Closed-walk bounds for the Γ-matrix Kitaev model on the maple-leaf lattice with the diameters of its hexagons, K = (3, 2, 2, 3)

Eight-level systems, each with seven anticommuting Hermitian matrices Γ that square to 1, sit on the infinite maple-leaf lattice with the diameters of its hexagons. Its 2D cell has six sites (A1 to A6), and A4(1,1) is A4 shifted by (1,1) cells. Each cell's 18 bonds form four symmetry classes:
class 1, K₁ = 3: A1–A3, A1–A6, A2–A4, A2–A5, A3–A6, A4–A5 (making triangles)
class 2, K₂ = 2: A1–A2, A3–A4(1,1), A5–A6(0,−1) (making dimers)
class 3, K₃ = 2: A1–A4(1,1), A1–A5, A2–A3(−1,−1), A2–A6, A3–A5(0,1), A4–A6(0,−1) (making hexagons)
class 4, K₄ = 3: A1–A2(1,0), A3–A4(1,2), A5–A6(1,0) (diameters, making dimers)
A site uses a different Γ for each of its bonds in H = Σ K ΓᵢΓⱼ. Bound the ground-state energy per site, e, without assuming a flux sector.

Bounds are rounded outwards (lower ones down, upper ones up), and any percentage after “over” down. Gaps come from the printed bounds.

Kitaev's mapping turns H into free Majorana fermions with conserved bond signs uᵢⱼ = −uⱼᵢ = ±1. For the best signs, e = −⟨|ε|⟩/2, averaged over the eigenvalues ε of Mᵢⱼ = iKuᵢⱼ. Row sums show |ε| ≤ 15. The moments μₙ = ⟨εⁿ⟩ count closed walks, and odd loops cancel against their reverses. Let w₁, w₂, w₃, w₄ be the mean product of iu around these loops, from −1 (π flux) to 1:
w₁: A1–A2–A6–A3, six squares a cell
w₂: A1–A5–A3(0,−1)–A2(1,0), six squares a cell
w₃: A1–A5–A6(1,0)–A2(1,0), three squares a cell
w₄: A1–A5–A2–A6, three squares a cell
With ΣK² = 39 at A1,
  μ₂ = 39
  μ₄ = 2751 + 288w₁ + 192w₂ + 144w₃ + 144w₄
  μ₆ = 230937 + 52272w₁ + 38880w₂ + 28080w₃ + 27216w₄ + 45744v
where −1 ≤ v ≤ 1 averages the 104 further loops a cell that 6 steps can trace.

Cauchy–Schwarz gives e ≥ −√μ₂/2 ≥ −3.1225. An even polynomial that touches t = |ε| from above at 5 and 9 uses more:
  488025 + 35671t² − 257t⁴ + t⁶ − 246960t = (t − 5)²(t − 9)²(241 + 28t + t²) ≥ 0.
Averaging gives 246960⟨|ε|⟩ ≤ 1403124 − 21744w₁ − 10464w₂ − 8928w₃ − 9792w₄ + 45744v, which is at most 1499796, at w₁ = −1, w₂ = −1, w₃ = −1, w₄ = −1 and v = 1. So e ≥ −41661/13720 > −3.0366.

For a trial sector, take u = 1 along each bond as listed, but −1 on A1–A6, A3–A6, A5–A6(0,−1) and A1–A4(1,1), repeated in every cell. Then w₁ = −1, w₂ = −1, w₃ = 1 and w₄ = −1, and this sector has μ₄ = 2271 and μ₆ = 158745. Hölder's inequality gives e ≤ −√(μ₂³/μ₄)/2 ≤ −2.5553, and polynomials under |ε| of degree 8 and 60 give −2.8290 and −2.9171. An uncertified band sum is −2.9172.

Any even polynomial above |ε| on [0, 15] bounds e from below once every loop is given its worst flux. A linear program picks one of each degree, and Sturm's theorem checks it. An entry keeps the bound of an earlier polynomial, of the same or a lower degree, where that is higher. The last two columns describe the uncertified optimum, and like the gap they use the loop relations.
degree | loop types | e ≥ | with loop relations | relative gap to −2.9171 | touches at t | w₁, w₂, w₃, w₄
2 | 0 | −3.1225 | −3.1225 | 7.0% | 6.2 | –
4 | 4 | −3.0805 | −3.0624 | 5.0% | 6.0, 15.0 | −1, 0, −1, −1
6 | 25 | −3.0350 | −2.9452 | 0.96% | 4.2, 8.4 | −0.96, 0.02, −0.96, −0.96
8 | 203 | −3.0350 | −2.9379 | 0.71% | 3.9, 8.2, 15.0 | −1, −0.06, −0.89, −1
Two loops of type 2 merge into one of type 3, whose sign is their product. That relation requires −2w₂ − w₃ ≤ 1. Without the relations, the optimum at degree 4 has w₂ = −1 and w₃ = −1, which makes the left side 3.

The best lower bound is the table's entry for degree 8 with loop relations, from a separate polynomial that isn't printed. So −2.9379 ≤ e ≤ −2.9171. At degree 8 with the loop relations, w₁ ≥ −0.5 would force e ≥ −2.9167, so over 75% of those squares have π flux; and w₂ ≥ 0.19 would force e ≥ −2.9166, so over 40% of those squares have π flux. The 0.0208 between the bounds is too wide for this energy argument to fix the sign of w₂ or w₃. Only w₁, w₂ and w₃ were tested in this way.